Raising a lower bound a few pairs of Majorana operators at a time: one C–H σ bond and one C–N σ bond of the molecule FCN1CC1

The molecule C₃H₆FN (SMILES FCN1CC1, with its heavy atoms numbered from the left). Bond lengths in Å: N–C4 1.44; C4–H8 1.08. We keep 4 electrons in 4 localized RHF/6-31G orbitals, and freeze the other 36. Filled in the mean field: 1 = σ(N–C4), 2 = σ(C4–H8). Empty: 3 = σ*(N–C4), 4 = σ*(C4–H8).

Let a_p and b_p remove an up and a down electron from orbital p, and E_pq = a_p†a_q + b_p†b_q. Then H = Σ h_pq E_pq + ½ Σ (pq|rs) (E_pq E_rs − δ_qr E_ps) is defined by these rounded integrals, with h_pq = h_qp and (pq|rs) = (qp|rs) = (rs|pq). Any others are set to zero. That can drop small repulsion integrals, apart from their mean field, which we add to h. With that and the rounding, this H is only a model of the active space. Energies are in millihartree.
h11 = −2272, h22 = −2164, h33 = −1397, h44 = −1272, h12 = −103, h13 = 125, h14 = −42, h23 = 72, h24 = −176, h34 = 9
(11|11) = 701, (11|22) = 394, (11|33) = 644, (11|44) = 395, (22|22) = 697, (22|33) = 431, (22|44) = 645, (33|33) = 646, (33|44) = 433, (44|44) = 646
(12|12) = 15, (13|13) = 168, (23|23) = 26, (24|24) = 159, (34|34) = 24
(11|12) = 18, (11|13) = 51, (11|23) = −36, (11|24) = 88, (22|13) = −97, (22|14) = 21, (33|13) = 19, (33|23) = −26, (33|24) = 104, (44|13) = −98, (44|14) = 16
(12|23) = −18, (12|34) = −15, (13|24) = −39, (14|34) = −16, (23|34) = 21

Number the spin orbitals so that c_p = a_p and c_(p+4) = b_p. Take the Majorana operators x_j = c_j† + c_j and w_j = c_j† − c_j, the second without its usual factor of i, to keep everything real. They all anticommute, and x_j† = x_j, w_j† = −w_j, x_j² = 1 and w_j² = −1. The occupation of spin orbital j is (1 − x_j w_j)/2. Then H is the average of this sum and its image under the exchange of up and down, j ↔ j + 4:
−3686.5 + 580 x1w1 + 94 x1w2 + 18 x1w3 + 13 x1w4 − 94 w1x2 − 18 w1x3 − 13 w1x4 + 445.5 x2w2 − 23 x2w3 − 5.5 x2w4 + 23 w2x3 + 5.5 w2x4 − 325 x3w3 − 9 x3w4 + 9 w3x4 − 432.5 x4w4 + 189.5 x1w1x2w2 − 18 x1w1x2w3 + 44 x1w1x2w4 + 18 x1w1w2x3 − 44 x1w1w2x4 + 238 x1w1x3w3 + 197.5 x1w1x4w4 + 175.25 x1w1x5w5 + 9 x1w2x5w5 + 25.5 x1w3x5w5 − 9 w1x2x5w5 − 25.5 w1x3x5w5 + 197 x1w1x6w6 − 18 x1w1x6w7 + 44 x1w1x6w8 + 18 x1w1w6x7 − 44 x1w1w6x8 + 322 x1w1x7w7 + 197.5 x1w1x8w8 − 39.5 x1x2w2w3 + 10.5 x1x2w2w4 + 19.5 x1x2w3w4 − 7.5 x1w2x3w4 − 12 x1w2w3x4 + 3.75 x1w2x5w6 − 7.5 x1w2w5x6 − 9 x1w2x6w7 + 9 x1w2w6x7 − 7.5 x1w2x7w8 + 7.5 x1w2w7x8 − 41 x1w3x4w4 + 42 x1w3x5w7 − 84 x1w3w5x7 − 48.5 x1w3x6w6 − 19.5 x1w3x6w8 + 19.5 x1w3w6x8 + 9.5 x1w3x7w7 − 49 x1w3x8w8 + 10.5 x1w4x6w6 − 8 x1w4x7w8 + 8 x1w4w7x8 + 8 x1w4x8w8 + 39.5 w1x2w2x3 − 10.5 w1x2w2x4 − 12 w1x2x3w4 − 7.5 w1x2w3x4 + 3.75 w1x2w5x6 + 9 w1x2x6w7 − 9 w1x2w6x7 + 7.5 w1x2x7w8 − 7.5 w1x2w7x8 + 19.5 w1w2x3x4 + 41 w1x3x4w4 + 42 w1x3w5x7 + 48.5 w1x3x6w6 + 19.5 w1x3x6w8 − 19.5 w1x3w6x8 − 9.5 w1x3x7w7 + 49 w1x3x8w8 − 10.5 w1x4x6w6 + 8 w1x4x7w8 − 8 w1x4w7x8 − 8 w1x4x8w8 + 202.5 x2w2x3w3 + 243 x2w2x4w4 + 174.25 x2w2x6w6 + 215.5 x2w2x7w7 + 322.5 x2w2x8w8 + 41.5 x2x3w3w4 + 6.5 x2w3x6w7 − 13 x2w3w6x7 − 13 x2w3x7w7 + 10.5 x2w3x7w8 − 10.5 x2w3w7x8 + 39.75 x2w4x6w8 − 79.5 x2w4w6x8 + 52 x2w4x7w7 − 41.5 w2x3w3x4 + 6.5 w2x3w6x7 + 13 w2x3x7w7 − 10.5 w2x3x7w8 + 10.5 w2x3w7x8 + 39.75 w2x4w6x8 − 52 w2x4x7w7 + 204.5 x3w3x4w4 + 161.5 x3w3x7w7 + 216.5 x3w3x8w8 + 6 x3w4x7w8 − 12 x3w4w7x8 + 6 w3x4w7x8 + 161.5 x4w4x8w8

E₀ is the lowest energy of this finite-basis H for N↑ = 2 up and N↓ = 2 down electrons. ⟨H⟩ is linear in the moments, the expectation values of products of Majorana operators. As H is real, we can take the state to be real. Then products that are minus their own adjoint have moment zero, and so do those that change N↑ by an odd number. We also average the state over the exchange, so that images have the same moment. Minimizing ⟨H⟩ over all values of the moments that meet a chosen set of necessary conditions is a semidefinite program, and gives a lower bound (the moment or sum-of-squares hierarchy, or bootstrap).

The conditions that we impose are:
- Box bounds: every moment is within ±1.
- The square O†O has ⟨O†O⟩ ≥ 0 for every real combination O of the operators in a chosen basis, so that their moment matrix ⟨A†B⟩ is positive semidefinite. The basis can hold 1 and any product of two Majorana operators. The matrix has two blocks: mixed, for those that change N↑ by one, and same-spin, for the others. A moment enters the program when it first appears in H or in a condition, so a larger basis can bring new unknowns. So we test a candidate on the known part of its matrix, leaving out the operators whose products with it are new moments.
- Sum rules: ⟨(2N↑ − 4)P⟩ = ⟨(2N↓ − 4)P⟩ = 0 for every operator P that the basis can hold, where 2N↑ = 4 − x1w1 − x2w2 − x3w3 − x4w4 and 2N↓ = 4 − x5w5 − x6w6 − x7w7 − x8w8.

This H is small enough to diagonalize, so we do that first. To make a trial state, we take the main kets of the exact lowest state, and optimize and round their amplitudes. This trial state, which we don't normalize, gives an upper bound. Its kets give the occupations of the spin orbitals, whose creators stand in that order.
ψ = 500|11001100⟩ − 45|01100110⟩ − 44|10011001⟩ − 9|10010110⟩ − 9|01101001⟩ + 8|00111100⟩ + 8|11000011⟩ − 5|10101010⟩ + 4|00110011⟩ − 3|01101010⟩ − 3|10100110⟩ − 2|01011001⟩ − 2|10010101⟩
Its energy is U ≈ −5960.094, and its correlation energy, counted from its first ket, is 32. By the gap we mean U minus the lower bound, and by a gain or loss a rise or fall of the lower bound. We also use E₀ to judge our progress and decide when to stop.

We start with these operators in the basis:
Block same-spin: 1, x1w1, x1x2, x1w2, x1x3, x1w3, x1x4, x1w4, w1x2, w1w2, w1x3, w1w3, w1x4, w1w4, x2w2, x2x3, x2w3, x2x4, x2w4, w2x3, w2w3, w2x4, w2w4, x3w3, x3x4, x3w4, w3x4, w3w4, x4w4
The bound is then −7633.

At each step we look for single operators or small groups that would rule out the current minimizer, and shortlist them, mainly by cheap estimates that use ψ. We try each candidate by solving again, and keep the one that raises the bound most per operator. Those that we show or work through are picked afterwards: the winner, and a sample that favours large gains and violations. Choices are made before rounding, and ties or very near ties are broken arbitrarily. Gains, losses and computed bounds follow from the rounded gaps, so a very small gain or loss shows as zero. Moments, matrix entries, weights and other diagnostics are each rounded from unrounded values, so they can disagree in the last digits, or show as zero when small. Numbers are computed in floating point unless they are called proved. Proved bounds are rounded outwards, and the windows between them come from the printed numbers, as do percentages. By the minimizer we mean the optimal moments, taken near their analytic centre if they aren't unique.

In tables, O combines the new operators, and perhaps some already in the basis, so that its square has a negative average at the minimizer.

Steps 1 to 4, showing only what we keep:
step | gap | add | O | ⟨O†O⟩ | in ψ | gain
1 | 1673 | x5w5 | x2w2 − x5w5 − 0.6 x1w1 + 0.6 x4w4 | −3.4 | 1.5 | 571
2 | 1102 | x7w7 | x5w5 + x7w7 − 0.6 x2w2 + 0.6 x3w3 | −3.3 | 1.4 | 490
3 | 612 | x5w7 | x5w7 + 0.6 x1w3 − 0.6 x2w4 − 0.6 x4w4 | −1.6 | 1.8 | 155
4 | 457 | w6x8 | w2x4 + w6x8 − 0.6 w1x3 − 0.6 w2w4 | −1.7 | 1.1 | 131

The dual solution is a certificate: it writes ⟨H⟩ as the bound plus nonnegative terms, such as weighted squares. A term's slack is its value in ψ, so the slacks add up to the gap and show where the bound, or ψ, falls short. In a tight certificate, an operator's square can therefore have a large weight only if the operator nearly annihilates ψ. A certificate's split into squares isn't unique, so squares that we quote in different places can come from different splits.

Step 5. The gap is 326. We try 22 candidates, and show 8.
The off-diagonal moments that lower the minimizer's energy most, relative to ψ, are ⟨w1x3x8w8⟩ = −1 (0.00 in ψ; coefficient 49 in ⟨H⟩, counting every term with this moment), ⟨w1x3w5x7⟩ = −1 (−0.18 in ψ; coefficient 42 in ⟨H⟩), ⟨x2w4x6w8⟩ = −1 (−0.17 in ψ; coefficient 39.75 in ⟨H⟩) and ⟨w1x3x6w8⟩ = −1 (−0.03 in ψ; coefficient 19.5 in ⟨H⟩).
add | O | ⟨O†O⟩ | in ψ | gain
x5w6 | x1w2 − w1x2 + x5w6 | −3.0 | 1.1 | 42
x5w6, x7w8, w7x8 | x1w2 − w1x2 − 0.9 x7w8 + 0.9 w7x8 + 0.6 x5w6 | −9.2 | 0.47 | 155
x5w8 | x3w4 − w3x4 − x5w8 | −3.0 | 1.1 | 17
x6w6 | x6w6 + 0.6 x2w2 − 0.6 x4w4 + 1 | −3.3 | 1.5 | 32
w6x7 | x1w2 − w1x2 + w6x7 | −3.0 | 1.1 | 56
w7x8 | w7x8 + 0.9 w3x4 − 0.8 x3w4 − 0.5 w1x2 | −3.1 | 1.3 | 67
x8w8 | x8w8 − 0.6 x2w2 + 0.6 x4w4 − 1 | −3.3 | 1.5 | 32
x2x6, x2w6, w2x6 | x2x6 + x2w6 + w2x6 | −3.0 | 1.1 | 26
We keep w7x8.

Step 6. The gap is 259.2. We try 23 candidates, and show 6.
The minimizer has ⟨x2w2x6w6⟩ = −1 (1.00 in ψ) and ⟨x2w2⟩ = −0.99. For O = x2w6 + w2x6 + w2w6,
⟨O†O⟩ = 3 + 2⟨x2w2x6w6⟩ + 4⟨x2w2⟩ = 3.00 − 2.00 − 3.96 = −2.96, against 1.1 in ψ.
Adding x2w6, w2x6 and w2w6 would constrain ⟨x2w2x6w6⟩, whose box-bound term has slack 26. They gain 25.8.
Other candidates:
add | O | ⟨O†O⟩ | in ψ | gain
x5w6, w5x6, x7w8 | x1w2 − w1x2 + 0.9 x5w6 − 0.9 w5x6 − 0.6 x7w8 | −9.2 | 0.48 | 112.1
w5x7 | w5x7 + 0.6 w1x3 + 0.6 x2w4 + 0.6 x4w4 | −1.5 | 1.8 | 54.2
x6w6 | x6w6 + 0.6 x2w2 − 0.6 x4w4 + 1 | −3.3 | 1.5 | 31.3
x7w8 | x1w2 − w1x2 − x7w8 | −3.0 | 1.1 | 61.1
x8w8 | x8w8 − 0.6 x2w2 + 0.6 x4w4 − 1 | −3.3 | 1.5 | 31.3
We keep x7w8. To see why x7w8 and w7x8 go together, note that x7w8|11001100⟩ = w7x8|11001100⟩. So this ket of ψ is annihilated by x7w8 − w7x8. Its square averages to 0.066 in ψ, against 1.0 for x7w8 alone. The new certificate has x7w8 in the square of x7w8 − w7x8 + 0.71 w2w3 − 0.7 w2x3 + …, with weight 7.5, and its cross terms with x7w8 supply all of the coefficient −10.5 of ⟨w2x3x7w8⟩ in ⟨H⟩.

Step 7. The gap is 198.1. We try 22 candidates, and show 7.
Terms with most slack, taking at most one from each block: 42(1 + ⟨w1x3w5x7⟩) has 35; 40(1 + ⟨x2w4x6w8⟩) has 33; 13(1 + ⟨x2w2x6w6⟩) has 26.
Off the diagonal, the energy is lowered most by ⟨w1x3x8w8⟩ = −1 (0.00 in ψ; coefficient 49 in ⟨H⟩), ⟨w1x3w5x7⟩ = −1 (−0.18 in ψ; coefficient 42 in ⟨H⟩), ⟨x2w4x6w8⟩ = −1 (−0.17 in ψ; coefficient 39.75 in ⟨H⟩) and ⟨w1x3x6w8⟩ = −1 (−0.03 in ψ; coefficient 19.5 in ⟨H⟩).
The minimizer has ⟨x1w4x6w6⟩ = −1 (0.00 in ψ; coefficient 10.5 in ⟨H⟩), ⟨x1w4⟩ = −0.01 and ⟨x2w2⟩ = −0.99. For O = x2w2 + 0.7 x5w8 + 0.7,
⟨O†O⟩ = 1.98 + 1.4⟨x1w4x6w6⟩ + 1.4⟨x2w2⟩ + 0.98⟨x1w4⟩ = 1.98 − 1.40 − 1.39 − 0.01 = −0.82, against 0.60 in ψ.
Adding x5w8 would bring in 8 new moments, and constrain ⟨x1w4x6w6⟩, whose box-bound term has slack 2. It gains 2.2. The new minimizer satisfies this square mainly by moving ⟨x1w4x6w6⟩ from −1 to −0.13.
Other candidates:
add | O | ⟨O†O⟩ | in ψ | gain
x5w6 | x1w2 − w1x2 + x5w6 | −3.0 | 1.1 | 27.3
x5w6, w5x6 | x1w2 − w1x2 + x5w6 − w5x6 | −7.9 | 0.15 | 51.0
x5w6, w5x6, x6w7 | x1w2 − w1x2 + 0.9 x5w6 − 0.9 w5x6 − 0.6 x6w7 | −9.2 | 0.49 | 68.4
w5x7 | w5x7 + 0.6 w1x3 + 0.6 x2w4 + 0.6 x4w4 | −1.5 | 1.8 | 54.2
x8w8 | x8w8 − 0.6 x2w2 + 0.6 x4w4 − 1 | −3.3 | 1.5 | 31.4
x2x6, x2w6, w2x6 | x2x6 + x2w6 + w2x6 | −3.0 | 1.1 | 25.9
We keep w5x7.

Step 8. The gap is 143.9. We try 21 candidates, and show 7.
Terms with most slack: 40(1 + ⟨x2w4x6w8⟩) has 33; 13(1 + ⟨x2w2x6w6⟩) has 26.
Off the diagonal, the energy is lowered most by ⟨x2w4x6w8⟩ = −1 (−0.17 in ψ; coefficient 39.75 in ⟨H⟩), ⟨x2w3w6x7⟩ = 1 (0.02 in ψ; coefficient −13 in ⟨H⟩), ⟨x1w4x6w6⟩ = −1 (0.00 in ψ; coefficient 10.5 in ⟨H⟩) and ⟨w1x4x6w6⟩ = 1 (0.00 in ψ; coefficient −10.5 in ⟨H⟩).
The minimizer has ⟨x1w2x5w6⟩ = −1 (0.00 in ψ; coefficient 3.75 in ⟨H⟩), ⟨x1w2w5x6⟩ = 1 (0.00 in ψ; coefficient −7.5 in ⟨H⟩) and ⟨x1w1x2w2⟩ = 0.98. For O = x1w2 − w1x2 + x5w6,
⟨O†O⟩ = 3 − 2⟨x1w1x2w2⟩ + 2⟨x1w2x5w6⟩ − 2⟨x1w2w5x6⟩ = 3.00 − 1.96 − 2.00 − 2.00 = −2.96, against 1.1 in ψ.
Adding x5w6 would bring in the new moments ⟨x1w4x5w6⟩, ⟨w1x4x5w6⟩ and ⟨x1w2x6w8⟩, and constrain ⟨x1w2x6w7⟩, ⟨x1w2w6x7⟩, ⟨x1w2w5x6⟩ and ⟨x1w2x5w6⟩, whose box-bound terms have slack 9 + 9 + 8 + 4 = 30. It gains 27.1.
Other candidates:
add | O | ⟨O†O⟩ | in ψ | gain
w5x6, x6w7, w6x7 | x1w2 − w1x2 − 0.7 w5x6 − 0.5 x6w7 + 0.5 w6x7 | −5.3 | 1.5 | 69.0
x6w6 | x6w6 + 0.6 x2w2 − 0.6 x4w4 + 1 | −3.3 | 1.5 | 30.9
x6w7 | x1w2 − w1x2 − x6w7 | −3.0 | 1.1 | 34.9
w6x7 | x1w2 − w1x2 + w6x7 | −3.0 | 1.1 | 34.8
x8w8 | x8w8 − 0.6 x2w2 + 0.6 x4w4 − 1 | −3.3 | 1.5 | 30.9
x2w6, w2x6, w2w6 | x2w6 + w2x6 + w2w6 | −3.0 | 1.1 | 25.8
We keep x6w7.

Step 9. The gap is 109.0. We try 21 candidates, and show 8.
(a) The minimizer has ⟨x2w4x6w8⟩ = −1 (−0.17 in ψ; coefficient 39.75 in ⟨H⟩) and ⟨x4w4⟩ = 0.99. For O = x2w4 − 0.7 x2x4 + 0.7 x6w8,
⟨O†O⟩ = 1.98 − 1.4⟨x4w4⟩ + 1.4⟨x2w4x6w8⟩ = 1.98 − 1.39 − 1.40 = −0.81, against 0.36 in ψ.
Adding x6w8 would bring in 5 new moments, and constrain ⟨x2w4x6w8⟩, whose box-bound term has slack 33. It gains 33.2.
(b) The minimizer has ⟨x2w2x8w8⟩ = 1.00 (−1.00 in ψ) and ⟨x2w2⟩ = −0.99. For O = x2w2 − x8w8 + 1,
⟨O†O⟩ = 3 − 2⟨x2w2x8w8⟩ + 2⟨x2w2⟩ − 2⟨x4w4⟩ = 3.00 − 2.00 − 1.98 − 1.98 = −2.96, against 1.1 in ψ.
Adding x8w8 gains 31.1.
Gains from other candidates: x5w6 and w5x6 → 33.4; x5w6, w5x6 and w6x7 → 39.0; x5w8 → 2.2; x6w6 → 31.1; x2x6, x2w6 and w2w6 → 25.8; x2w6, w2x6 and w2w6 → 25.8.
We keep x6w8.

Step 10. The gap is 75.8. We try 22 candidates, and show 6.
Off the diagonal, the energy is lowered most by ⟨x1w4x6w6⟩ = −1 (0.00 in ψ; coefficient 10.5 in ⟨H⟩), ⟨w1x4x6w6⟩ = 1 (0.00 in ψ; coefficient −10.5 in ⟨H⟩), ⟨x1w2w6x7⟩ = −1 (0.00 in ψ; coefficient 9 in ⟨H⟩) and ⟨w1x2w6x7⟩ = 1 (0.00 in ψ; coefficient −9 in ⟨H⟩).
The minimizer has ⟨x2w2x6w6⟩ = −1 (1.00 in ψ) and ⟨x2w2⟩ = −0.98. For O = x2w2 + x6w6 + 1,
⟨O†O⟩ = 3 + 2⟨x2w2x6w6⟩ + 4⟨x2w2⟩ = 3.00 − 2.00 − 3.92 = −2.92, against 1.1 in ψ.
Adding x6w6 would constrain ⟨x2w2x6w6⟩, ⟨x1w4x6w6⟩ and ⟨w1x4x6w6⟩, whose box-bound terms have slack 26 + 2 + 2 = 30. It gains 30.6.
Other candidates:
add | O | ⟨O†O⟩ | in ψ | gain
x5w6 | x1w2 − w1x2 + x5w6 | −3.0 | 1.1 | 19.4
w5x6 | x1w2 − w1x2 − w5x6 | −3.0 | 1.1 | 19.5
x8w8 | x8w8 − 0.6 x2w2 + 0.6 x4w4 − 1 | −3.3 | 1.5 | 30.6
x2x6, x2w6, w2x6 | x2x6 + x2w6 + w2x6 | −2.9 | 1.1 | 25.4
x2x6, w2x6, w2w6 | x2x6 + w2x6 + w2w6 | −2.9 | 1.1 | 25.4
We keep x6w6. Note that x6w6|11001100⟩ = −|11001100⟩. So this ket of ψ is annihilated by x6w6 + 1. Its square averages to 0.034 in ψ, against 1.0 for x6w6 alone. The new certificate has x6w6 in the square of x6w6 + 0.97 x2w2 + 0.48 x5w5 + 2.02 + …, with weight 6.8.

Step 11. The gap is 45.2. We try 18 candidates, and show 7.
Terms with most slack: 9.0(1 + ⟨x1w2w6x7⟩) has 9; 9.0(1 − ⟨w1x2w6x7⟩) has 9.
(a) The minimizer has ⟨x1w2x5w6⟩ = −1 (0.00 in ψ; coefficient 3.75 in ⟨H⟩), ⟨x1w2w5x6⟩ = 1 (0.00 in ψ; coefficient −7.5 in ⟨H⟩), ⟨x1w2w6x7⟩ = −1 (0.00 in ψ; coefficient 9 in ⟨H⟩), ⟨x1w1x2w2⟩ = 0.98 and ⟨w1x2w2x3⟩ = 0.00. For O = x1w2 + 0.8 x5w6 − 0.8 w5x6 + 0.5 w6x7,
⟨O†O⟩ = 2.53 + 1.6⟨x1w2x5w6⟩ − 1.6⟨x1w2w5x6⟩ + ⟨x1w2w6x7⟩ − 1.28⟨x1w1x2w2⟩ − 0.8⟨w1x2w2x3⟩ = 2.53 − 1.60 − 1.60 − 1.00 − 1.25 + 0.00 = −2.92, against 1.3 in ψ.
Adding x5w6, w5x6 and w6x7 would bring in 6 new moments, and constrain ⟨x1w2w6x7⟩, ⟨w1x2w6x7⟩, ⟨x1w2w5x6⟩, ⟨w2x3w6x7⟩ and 2 more, whose box-bound terms have slack 9.0 + 9.0 + 7.5 + 6.4 + 7.5 = 39.4. They gain 38.5, and separately they gain 19.4, 19.4 and 22.8.
(b) The minimizer has ⟨w1x2w6x7⟩ = 1 (0.00 in ψ; coefficient −9 in ⟨H⟩). For O = x1w2 − w1x2 + w6x7,
⟨O†O⟩ = 3 − 2⟨x1w1x2w2⟩ + 2⟨x1w2w6x7⟩ − 2⟨w1x2w6x7⟩ = 3.00 − 1.96 − 2.00 − 2.00 = −2.96, against 1.1 in ψ.
Adding w6x7 would bring in the new moments ⟨x1w4w6x7⟩ and ⟨w1x4w6x7⟩, and constrain ⟨x1w2w6x7⟩, ⟨w1x2w6x7⟩ and ⟨w2x3w6x7⟩, whose box-bound terms have slack 9.0 + 9.0 + 6.4 = 24.4. It gains 22.8.
Gains from other candidates: x5w6 → 19.4; w5x6 → 19.4; x1x6, x1w6 and w2x7 → 7.2; x1x7, x2w6 and w2w6 → 7.2; w1x6, w1w6 and x2x7 → 7.2.
We keep w6x7.

Step 12. The gap is 22.42. We try 17 candidates, and show 7.
Terms with most slack: 7.5(1 − ⟨x1w2w5x6⟩) has 8; the square of x1w2 − w1x2 − 0.72 x2w3 + 0.72 w2x3 + … with weight 29 has 4.0.
(a) The minimizer has ⟨x1w2w5x6⟩ = 1 (0.00 in ψ; coefficient −7.5 in ⟨H⟩) and ⟨x2w2⟩ = −0.98. For O = x1x6 + 0.7 x1w6 + 0.7 w2w5,
⟨O†O⟩ = 1.98 + 1.4⟨x2w2⟩ − 1.4⟨x1w2w5x6⟩ = 1.98 − 1.37 − 1.40 = −0.79, against 0.61 in ψ.
Adding x1x6, x1w6 and w2w5 would constrain ⟨x1w2w5x6⟩, whose box-bound term has slack 7.5. They gain 5.90.
(b) The minimizer has ⟨x1w2x5w6⟩ = −1 (0.00 in ψ; coefficient 3.75 in ⟨H⟩) and ⟨x1w1x2w2⟩ = 0.97. For O = x1w2 − w1x2 + x5w6,
⟨O†O⟩ = 3 − 2⟨x1w1x2w2⟩ + 2⟨x1w2x5w6⟩ − 2⟨x1w2w5x6⟩ = 3.00 − 1.94 − 2.00 − 2.00 = −2.94, against 1.1 in ψ.
Adding x5w6 would bring in the new moments ⟨x1w4x5w6⟩ and ⟨w1x4x5w6⟩, and constrain ⟨x1w2w5x6⟩ and ⟨x1w2x5w6⟩, whose box-bound terms have slack 7.5 + 3.8 = 11.3. It gains 11.13.
Gains from other candidates: x5w6 and w5x6 → 15.72; w5x6 → 11.13; x6x7 → 0.68; x1w5, x2x6 and w2x6 → 5.90; w1x5, x2x6 and x2w6 → 5.90.
We keep x5w6.

Step 13. The gap is 11.29. We try 17 candidates, and show 7.
Terms with most slack: 3.8(1 + ⟨w1x2w5x6⟩) has 3.8; the square of w1x2 + 0.76 w2w3 + 0.68 x2w3 − 0.68 w2x3 + … with weight 35 has 3.7.
(a) The minimizer has ⟨w1x2w5x6⟩ = −1 (0.00 in ψ; coefficient 3.75 in ⟨H⟩), ⟨x1w1x2w2⟩ = 0.99 and ⟨x1w2w5x6⟩ = 0.15. For O = w5x6 + 0.7 w1x2 − 0.7 x5w6,
⟨O†O⟩ = 1.98 + 1.4⟨w1x2w5x6⟩ − 1.4⟨x1w1x2w2⟩ − 0.98⟨x1w2w5x6⟩ = 1.98 − 1.40 − 1.39 − 0.15 = −0.96, against 0.63 in ψ.
Adding w5x6 would bring in the new moments ⟨x1w4w5x6⟩ and ⟨w1x4w5x6⟩. It gains 4.59.
(b) The minimizer has ⟨x2w2⟩ = −0.98. For O = x2w5 + 0.7 w1x6 + 0.7 w2w5,
⟨O†O⟩ = 1.98 + 1.4⟨w1x2w5x6⟩ + 1.4⟨x2w2⟩ = 1.98 − 1.40 − 1.37 = −0.79, against 0.61 in ψ.
Adding w1x6, x2w5 and w2w5 gains 2.95.
Gains from other candidates: x5x6 → 0.05; w1w5, x2x6 and x2w6 → 2.95; w1w5, x2x6 and w2x6 → 2.95; w1x6, w1w6 and x2w5 → 2.95; w1x6, x2x5 and x2w5 → 2.93.
We keep w5x6. Note that w5x6|11001100⟩ = x5w6|11001100⟩. So this ket of ψ is annihilated by w5x6 − x5w6. Its square averages to 0.066 in ψ, against 1.0 for w5x6 alone.

Step 14. The gap is 6.70. We try 4 candidates.
Off the diagonal, the energy is lowered most by ⟨x1w3w5x7⟩ = 0.207 (0.177 in ψ; coefficient −84 in ⟨H⟩), ⟨x2w4w6x8⟩ = 0.205 (0.173 in ψ; coefficient −79.5 in ⟨H⟩) and ⟨x2w3w6x7⟩ = 0.18 (0.02 in ψ; coefficient −13 in ⟨H⟩).
Gains from some candidates: x5x8, x6x7 and w6w7 → 0.00; x5w8 → 0.00; w5x8 → 0.00; w5w8, x6x7 and w6w7 → 0.00.
A larger group can help where its members can't. So when progress is slow, we may also add many of a block's operators at once, and repeatedly drop those that the certificate needs least. Of the groups along the way that are small enough for one step (never over 14) and keep over 15% of the gain that the pruning starts with, we take the one that gains most per operator. Blocks that lack fewer than four operators are left out. A dash means that the operators added gain too little to be worth pruning, or that pruning left no such group. In block mixed the pruning starts from only 40 of the missing operators.
block | missing operators | gain from all | group left by pruning | its gain | per operator
same-spin | 15 | 0.00 | – | – | –
mixed | 64 | 5.13 | w1w5, w2x6, x3x7, x3w7 | 2.18 | 0.55
We keep w1w5, w2x6, x3x7 and x3w7.

If a square averages to −v at the minimizer, forcing it up to zero should raise the bound by about kv²/2, where k is its stiffness. A new operator often gains more than that, since it allows other squares too. One extra solve gives the stiffness of every square: 1/k = gᵀ(∇²Φ)⁻¹g, where g is the gradient of that average with respect to the independent moments, and Φ = −μ Σ log det is the interior-point solver's barrier, summed over the blocks and scalar inequalities, at the central path's point with μ = gap/200. These estimates can be a poor guide, so we leave them out at steps where box bounds account for much of the gap, and out of a step's table, or its set of worked examples, if that has an estimate far above the gap.

Step 15. The gap is 4.52. We try 27 candidates, and show 7.
Terms with most slack: the square of x1w1 + 0.94 x5w5 − 0.64 w1x3 + 1.19 + … with weight 22 has 1.1; the square of x3x7 − 0.98 x3w7 + 0.2 w1w5 − 0.07 w2x6 with weight 167 has 1.0.
The minimizer has ⟨x3w3x7w7⟩ = 0.92 (1.00 in ψ), ⟨x3w3⟩ = 0.977 and ⟨w1x3w5x7⟩ = −0.20. For O = x3x7 − 0.5 x3w7 − 0.5 w3x7 + 0.2 w1w5,
⟨O†O⟩ = 1.54 − 2⟨x3w3⟩ + 0.4⟨w1x3w5x7⟩ + 0.5⟨x3w3x7w7⟩ = 1.540 − 1.954 − 0.080 + 0.460 = −0.034, against 0.0030 in ψ.
Adding w3x7 would bring in the new moment ⟨w2w3x6x7⟩, and give the enlarged matrix the lowest eigenvalue −0.024, whose eigenvector's square has stiffness 6800, which suggests a gain of 2.0. It gains 0.76.
Gains from other candidates: x5x6, w5w6 and x7x8 → 0.00; x5w8 and w5x8 → 0.01; x1x5 and w1x5 → 0.91; x1w5 and w1x5 → 0.90; x2x6, w2w6 and x4w8 → 1.25; w4x8 → 0.00.
We keep w3x7. Note that w3x7|11001100⟩ = x3x7|11001100⟩. So this ket of ψ is annihilated by w3x7 − x3x7. Its square averages to 0.035 in ψ, against 1.0 for w3x7 alone. The new certificate has w3x7 in the square of x3x7 − 0.49 x3w7 − 0.49 w3x7 + 0.19 w1w5, with weight 42.

Step 16. The gap is 3.76. We try 30 candidates, and show 9.
The minimizer has ⟨w2w3x6x7⟩ = −0.08 (0.02 in ψ; coefficient 0 in ⟨H⟩), ⟨w2x3w6x7⟩ = −0.10 (−0.02 in ψ; coefficient 6.5 in ⟨H⟩), ⟨x2w2⟩ = −0.98 and ⟨x3w3⟩ = 0.98. For O = w2x3 − w2w3 + x6x7 + w6x7,
⟨O†O⟩ = 4 − 2⟨x3w3⟩ + 2⟨w2x3w6x7⟩ + 2⟨w2w3x6x7⟩ + 2⟨x2w2⟩ = 4.00 − 1.96 − 0.20 − 0.16 − 1.96 = −0.28, against 0.069 in ψ.
Adding x6x7 would bring in 11 new moments, and give eigenvalue −0.095 and stiffness 280, so we expect 1.3. It gains 0.44.
Gains from other candidates: x5x6 → 0.00; x5w8 and w5x8 → 0.01; w6w7 → 0.44; x1w5 and w1x5 → 0.14; x2x6 → 0.33; x2w6 → 0.33; w2w6 → 0.35; x4w8 → 0.00.
We keep x6x7. Note that x6x7|11001100⟩ = −w6x7|11001100⟩. So this ket of ψ is annihilated by x6x7 + w6x7. Its square averages to 0.034 in ψ, against 1.0 for x6x7 alone. The new certificate has x6x7 in the square of w1x3 + 0.99 x1w3 − 0.71 x5w7 − 0.48 x6x7 − 0.46 x7w7 + …, with weight 24, and its cross terms with x6x7 supply −10 of the coefficient −23 of ⟨x2w3⟩ in ⟨H⟩.

With 19 operators added, the bound is −5963.41 and the gap is 3.32. We stop here to keep the program small.

Gains from completing one block: same-spin → 0.02; mixed → 1.77.
Putting every allowed operator into the basis would leave a gap of 0.667.

A cheaper search takes the candidate with the highest score per operator at each step, without trying the others. Let −v be the lowest eigenvalue that the candidate's block would have at the minimizer, and s the average in ψ of that eigenvector's square. From the same start, each score picks up to 13 operators, and stops sooner if it finds no candidate that fits. These are its picks, and the gap after each:
By the violation v: x5w5 → 1102; x7w7 → 612; x8w8 → 580; x7w8 → 510; w7x8 → 452; x5w6 → 423; w5x6 → 401; x5w7 → 245.6; w5x7 → 173.8; x6w8 → 62.0; w6x7 → 44.7; w6x8 → 12.06; x6w7 → 6.70.
By the relative violation v/(v + s): x5w5 → 1102; x6w6 → 843; x8w8 → 580; x6w7 → 522; w6x7 → 477; x7w8 → 428; w7x8 → 390; x5w7 → 236.0; w5x7 → 164.3; x6w8 → 55.0; w6x8 → 22.42; x6x7 → 21.74; w5x6 → 11.25.
By their product v²/(v + s): x5w5 → 1102; x7w7 → 612; x6w6 → 580; x7w8 and w7x8 → 452; x5w6 and w5x6 → 401; x5w7 → 245.6; w5x7 → 173.8; x6w8 → 62.0; w6x8 → 28.86; x6w7 → 12.06; w6x7 → 6.70.
The search above left 6.70 after 13 operators.

The sum-of-squares certificate for the conditions that we chose, rounded to rational numbers and verified in exact arithmetic, proves E₀ ≥ −5963.42. These are some of its main squares:
weight | operator | slack
214 | w1w3 + 0.87 x1w3 + 0.18 x3w3 + 0.17 x1w1 + … | 0.09
197 | x3w3 + 0.66 x1w1 + 0.41 x5w5 − 0.28 w1x3 + … | 0.31
161 | x3x7 − 0.55 w3x7 − 0.43 x3w7 + 0.19 w1w5 + … | 0.74
106 | w2x4 − 0.97 w2w4 − 0.9 x2w4 + 0.89 x2x4 + … | 0.24
94 | x1x3 + 0.66 w1x3 − 0.36 x1w3 − 0.26 x7w7 + … | 0.11
37 | w1x3 + x1w3 + 0.32 w2w3 − 0.3 x6x7 + … | 0.30

With the trial state, we have proved −5963.42 ≤ E₀ ≤ −5960.09, a window of 3.33, or 10% of ψ's correlation energy. Our earlier diagonalization gave E₀ ≈ −5960.14, so the lower bound is off by 3.28 and the upper by 0.05.